Stability against breakup of charges (−2, −1, +6, −3) of masses (10, 3, 1, 1) in a plane

Four point charges move in a continuous plane, with H = Σ pᵢ²/2mᵢ + Σᵢ<ⱼ qᵢqⱼ/rᵢⱼ and ħ = 1. Particles 1 to 4 have charges −2, −1, +6, −3 and masses 10, 3, 1, 1. E is the bottom of the spectrum, at zero total momentum. Labels such as 13 name groups of particles. Is there a bound state, and by how much?

All bounds are rounded outwards (lower ones down, upper ones up). Percentages come from the printed numbers and, except the first trial function's, are rounded down.

By the HVZ theorem the continuum starts at the lowest breakup into two fragments. A trial energy proves binding only against lower bounds on those. A fragment with no attraction counts as 0, and a pair with attraction −g/r and ν = 1/mᵢ + 1/mⱼ has −2g²/ν. Triples are bounded below by a verified local energy (Barta) or by their pairs. Upper bounds come from Gaussians or from their own breakups. Rounded outwards:
13: g = 12, ν = 1.1, energy [−261.82, −261.81]
23: g = 6, ν = 4/3, energy −54
34: g = 18, ν = 2, energy −324
123: [−313.66, −312.52], at least 19% below its pair 13
134: [−487.34, −485.23], at least 49% below its pair 34
234: [−350.29, −348.33], at least 7.5% below its pair 34

The breakups are:
fragments | their charges | energy
134 + 2 | +1, −1 | [−487.34, −485.23]
234 + 1 | +2, −2 | [−350.29, −348.33]
12 + 34 | −3, +3 | −324
123 + 4 | +3, −3 | [−313.66, −312.52]
13 + 24 | +4, −4 | [−261.82, −261.81]
14 + 23 | −5, +5 | −54
124 + 3 | −6, +6 | 0
The lowest is 134 + 2. If the lowest breakup has oppositely charged fragments, their 1/r tail binds them. Here every breakup is of that type. So the system is bound whatever a trial function gives.

A first trial function is exp(−Σ aᵢⱼrᵢⱼ²), with a₁₃ = 150, a₂₃ = 1.0, a₃₄ = 89 and the rest zero. Its kinetic energy is Σaν ≈ (150 × 1.1 + 1.0 × 4/3 + 89 × 2) ≈ 344. Each ⟨1/r⟩ is √(2π/Ω), where Ω is the pair's resistance in a network of conductances aᵢⱼ: Ω₁₂ = 1.007, Ω₁₃ = 0.006667, Ω₁₄ = 0.01790, Ω₂₃ = 1.000, Ω₂₄ = 1.011, Ω₃₄ = 0.01124. The potential energy is 2 × 2.498 − 12 × 30.70 + 6 × 18.74 − 6 × 2.507 + 3 × 2.493 − 18 × 23.64 ≈ −684. The total, about −340, is 30% short of −487.34.

Sums of such Gaussians, with every aᵢⱼ locally optimized as a random search adds terms, under a growing cap on their widths, give in ball arithmetic the upper bounds U. Margins are relative, and rounded down.
Gaussians | U | margin below −487.34 | below −485.23 (no proof) | seconds
1 | −367 | −24.7% | −24.4% | 0.02
3 | −458 | −6.03% | −5.62% | 0.07
8 | −484 | −0.686% | −0.254% | 0.2
20 | −491.60 | 0.874% | 1.31% | 0.8
60 | −493.62 | 1.28% | 1.72% | 2.5
200 | −493.83 | 1.33% | 1.77% | 11

U first passes −487.34 with 20 Gaussians. The system is bound, by at least 6.49. A separate splitting of H into triples gives E ≥ −509.7, so the binding energy is at most 24.5.

In the last trial state (⟨1/r⟩ is rounded so as to raise the energy, and ⟨r⟩ is uncertified):
pairs | qᵢqⱼ | ⟨1/r⟩ | ⟨r⟩ | ⟨r⟩ of the pair alone
12 | +2 | 12.562 | 0.146 | –
13 | −12 | 42.402 | 0.0472 | 0.0458
14 | +6 | 22.601 | 0.0713 | –
23 | −6 | 13.555 | 0.149 | 0.111
24 | +3 | 10.808 | 0.161 | –
34 | −18 | 32.814 | 0.0616 | 0.0556